The three lowest ¹D° levels of Be²⁺, with all forces screened at κ = 0.1

Two electrons move in continuous space around a fixed nucleus of charge 4. In atomic units,
H = p₁²/2 + p₂²/2 − 4exp(−0.1r₁)/r₁ − 4exp(−0.1r₂)/r₂ + exp(−0.1r₁₂)/r₁₂.
The ¹D° sector has L = 2, odd parity and symmetry in the positions of 1 and 2. It has no s orbitals, so its continuum starts at E∞, the screened 2p energy of Be³⁺. Enclose its lowest levels E₁ ≤ E₂ ≤ E₃, relative to the binding energies Bₖ = E∞ − Eₖ, taking the bound on E₄ from a homotopy.

Bounds and the final ranges are rounded outwards (lower ends down, upper ends up), but Ritz values along the path to the nearest. Gaps, shortfalls and margins come from the printed numbers, unless stated otherwise.

The start. Dropping exp(−0.1r₁₂)/r₁₂ leaves H(0), two electrons in −4exp(−0.1r)/r. Counting nodes in interval arithmetic gives −1.6238794172 ≤ E∞ ≤ −1.6238794171. Every other orbital with l ≥ 1 lies above −0.55, and twice that exceeds E∞, so below E∞ one electron stays in 2p. Screening raises a level by between 0 and 0.4:
orbital | Coulomb | screened ≥ | Coulomb + 0.4
3d | −0.88889 | −0.53718 | −0.48889
4d | −0.50000 | −0.18993 | −0.10000
5d | −0.32000 | −0.05666 | 0.08000
6d | −0.22222 | −0.00815 | 0.17778
There is no 7d level below −0.0004.
Adding E∞, the lowest ¹D° levels of H(0) are at least −2.16106 (2p3d), −1.81381 (2p4d), −1.68054 (2p5d), −1.63203 (2p6d) and −1.62428 (all the rest).

The homotopy. H(t) = H(0) + t exp(−0.1r₁₂)/r₁₂ increases with t, so a lower bound on a level holds for all later t. Each step picks a t at which level j is still under the known bound ρ on level j + 1, and bounds level j by Temple's inequality, Eⱼ ≥ ⟨H⟩ − σ²/(ρ − ⟨H⟩), for a function of 129 terms with variance σ². It starts from H(0)'s level 5, and rounds each bound down:
t | known | ⟨H(t)⟩ | σ² | new
0.515 | E₅ ≥ −1.62428 | −1.624789 | 2.143e-7 | E₄ ≥ −1.62522
So the index falls from 5 to 4.

The lowest Ritz values along the path, in the homotopy's space of 129 terms, with – for those above E∞:
t | E₁ | E₂ | E₃ | E₄
0 | −2.16104 | −1.81380 | −1.68053 | −1.63202
0.25 | −2.09278 | −1.78227 | −1.66692 | −1.62786
0.5 | −2.02768 | −1.75323 | −1.65504 | −1.62493
0.75 | −1.96589 | −1.72674 | −1.64491 | –
1 | −1.90761 | −1.70286 | −1.63657 | –

Temple and Lehmann. Take the bound on E₄ as ρ = −1.62522. No level lies between E₃ and ρ, so (H − E₃)(H + 1.62522) ≥ 0. Any ψ with ⟨H⟩ < −1.62522 and variance σ² then gives E₃ ≥ ⟨H⟩ − σ²/(−1.62522 − ⟨H⟩). Temple's bound uses the third Rayleigh–Ritz function, and Lehmann's the function that maximizes the right-hand side, among
ψ = [Aw₂P(Ω) + Aw₁P(Ω − 2)] exp(−2r₁ − 0.6r₂) + Aw₂P(Ω − 2) exp(−3r₁ − 3r₂) + (1 ↔ 2),
where wⱼ = xⱼ + iyⱼ, A = w₁z₂ − z₁w₂, and each P(n) is any polynomial of degree n in r₁, r₂, r₁₂ (absent for n < 0). The table gives the Ritz upper bound, that function's variance, the two lower bounds, and the gap from Lehmann to Ritz.
Ω | terms | Ritz | σ² | Temple | Lehmann | gap/B₃ | seconds
1 | 4 | −0.439 | 0.602 | – | – | – | 0.1
2 | 12 | −1.6266 | 0.00228 | −3.3 | −1.717 | 7.2 | 0.4
3 | 28 | −1.6317 | 0.00305 | −2.11 | −1.697 | 5.2 | 0.7
4 | 55 | −1.6355 | 4.88e-4 | −1.683 | −1.6451 | 0.76 | 1
5 | 96 | −1.6362 | 3.03e-4 | −1.664 | −1.6386 | 0.19 | 3
6 | 154 | −1.63647 | 8.97e-5 | −1.6445 | −1.63685 | 0.030 | 6
Up to Ω = 1 the Ritz value exceeds −1.62522, so no lower bound is given. Interval arithmetic certifies −1.63685 ≤ E₃ ≤ −1.63647, and the upper bound gives the scale B₃ ≈ 0.01259.

Uncertified moments of three trial functions for E₃, where a cusp is the mean logarithmic slope of ψ/A at contact:
function | Ritz, Ω = 2 | Lehmann, Ω = 2 (mostly level 2) | Ritz, Ω = 6
⟨r₁⟩ = ⟨r₂⟩ | 6.150 | 6.041 | 8.336
⟨r₁₂⟩ | 11.15 | 10.91 | 15.49
⟨1/r₁₂⟩ | 0.1219 | 0.09863 | 0.08291
cusp in r₁ (Kato's value: −2) | −2.002 | −1.996 | −2.000

Level 2. The lower bound on E₃, rounded down, now serves as ρ = −1.6369, with
ψ = [Aw₂P(Ω) + Aw₁P(Ω − 2)] exp(−2r₁ − 0.98r₂) + Aw₂P(Ω − 2) exp(−3r₁ − 3r₂) + (1 ↔ 2).
Ω | terms | Ritz | σ² | Temple | Lehmann | gap/B₂ | seconds
1 | 4 | −1.653 | 0.0173 | −2.8 | −1.92 | 3.4 | 0.1
2 | 12 | −1.692 | 0.00770 | −1.84 | −1.738 | 0.58 | 0.5
3 | 28 | −1.7011 | 0.00203 | −1.733 | −1.7049 | 0.048 | 0.8
4 | 55 | −1.70258 | 5.08e-4 | −1.7104 | −1.70315 | 0.0072 | 2
5 | 96 | −1.702825 | 9.40e-5 | −1.7043 | −1.702892 | 8.5e-4 | 3
6 | 154 | −1.7028598 | 1.54e-5 | −1.70310 | −1.7028685 | 1.1e-4 | 6
At Ω = 2, by the unrounded values, Lehmann gives up about 0.0035 in ⟨H⟩ to cut σ² from 0.00770 to 0.00251. So −1.7028685 ≤ E₂ ≤ −1.7028598, and the upper bound gives the scale B₂ ≈ 0.07898.

A certificate of 9 terms:
ψ = (1 − 0.37r₂ + 0.1r₁₂ + 0.083r₂² + 0.018r₁² − 0.031r₂r₁₂ − 0.014r₂³ − 0.0045r₁²r₂ + 0.00085r₂r₁₂²) Aw₂ exp(−2r₁ − 0.98r₂) + (1 ↔ 2)
has ⟨H⟩ ≈ −1.69910 and σ² ≈ 5.34e-4. Subtracting 5.34e-4/0.0622 gives E₂ ≥ −1.7077, which is 0.061 B₂ short of the upper bound. Refitting without each term in turn, with unrounded coefficients, multiplies the shortfall by 21, 8.4, 3.9, 4.0, 1.7, 2.2, 10, 1.7, 1.2.

Where the slack in E₂ is. By quadrature, each range of the larger distance holds these shares of the Ritz function's probability and variance:
max(r₁, r₂) | probability at Ω = 5 | σ² at Ω = 2 | σ² at Ω = 5
below 0.5 | < 0.1% | 7.1% | 36.8%
0.5 to 2 | 4.3% | 58.3% | 33.4%
2 to 8 | 52.3% | 25.8% | 20.1%
8 to 20 | 43.4% | 8.8% | 9.4%
above 20 | < 0.1% | < 0.1% | 0.3%

Level 1. The lower bound on E₂, rounded down, now serves as ρ = −1.703, with
ψ = [Aw₂P(Ω) + Aw₁P(Ω − 2)] exp(−2r₁ − 1.3r₂) + Aw₂P(Ω − 2) exp(−3r₁ − 3r₂) + (1 ↔ 2).
Ω | terms | Ritz | σ² | Temple | Lehmann | gap/B₁ | seconds
0 | 1 | −1.88 | 0.0208 | −2.00 | −2.00 | 0.42 | 0.07
1 | 4 | −1.9039 | 0.00411 | −1.925 | −1.917 | 0.046 | 0.1
2 | 12 | −1.90741 | 4.11e-4 | −1.9095 | −1.90792 | 0.0018 | 0.5
3 | 28 | −1.9075973 | 4.352e-5 | −1.90782 | −1.907654 | 2.0e-4 | 0.8
4 | 55 | −1.9076081 | 2.91e-6 | −1.907623 | −1.9076151 | 2.5e-5 | 1
5 | 96 | −1.90760860 | 3.31e-7 | −1.9076103 | −1.90760955 | 3.3e-6 | 3
6 | 154 | −1.907608635 | 2.58e-8 | −1.90760877 | −1.907608723 | 3.1e-7 | 6
So −1.907608723 ≤ E₁ ≤ −1.907608635, and the upper bound gives the scale B₁ ≈ 0.2837.

A certificate of 8 terms:
ψ = (1 + 0.12r₁₂ + 0.057r₂² − 0.035r₁r₂ + 0.033r₁r₁₂ − 0.0098r₁₂² + 0.0037r₁²r₂) Aw₂ exp(−2r₁ − 1.3r₂) + (−0.037) Aw₁ exp(−2r₁ − 1.3r₂) + (1 ↔ 2)
has ⟨H⟩ ≈ −1.906757 and σ² ≈ 2.81e-4. Subtracting 2.81e-4/0.203757 gives E₁ ≥ −1.90814, which is 0.0019 B₁ short of the upper bound. Refitted without each term in turn, the shortfall grows by factors of 120, 10, 26, 4.4, 4.1, 3.0, 1.5, 2.0.

What mattered for E₁. With the space at Ω = 5 restricted in one way at a time, the unrounded bounds lie this far from the unrounded Ritz value at Ω = 6, in units of B₁:
restriction | terms | Ritz above | Lehmann below
full space | 96 | 1.0e-7 | 3.2e-6
without exp(−3r₁ − 3r₂) | 76 | 4.4e-7 | 8.8e-6
no r₁₂ in P | 41 | 0.0046 | 0.031
even powers of r₁₂ in P | 60 | 1.3e-4 | 0.0051
P linear in r₁₂ | 68 | 2.4e-5 | 6.1e-4
P quadratic in r₁₂ | 84 | 3.9e-7 | 1.7e-5
only the factor Aw₂ | 76 | 1.5e-7 | 4.3e-6

What the starting level buys:
start at t = 0 | steps in t | E₄ ≥ | margin over E₃'s upper bound, in B₃
E₄ ≥ −1.63203 | none | −1.63203 | 0.35
E₅ ≥ −1.62428 | 0.515 | −1.62522 | 0.89

What follows. One unit of energy is about 27.211 eV, and the approximate values come from the lower ends. The last 2 columns show how far each lower bound falls short of the best upper one, divided by that level's scale.
k | Bₖ | ≈ Bₖ in eV | H(0) | Lehmann
1 | 0.283729217 to 0.283729306 | 7.72 | 0.89 | 3.1e-7
2 | 0.0789803 to 0.0789891 | 2.15 | 1.4 | 1.1e-4
3 | 0.01259 to 0.01298 | 0.343 | 3.5 | 0.030
Any fourth ¹D° level is bound by at most 0.0014.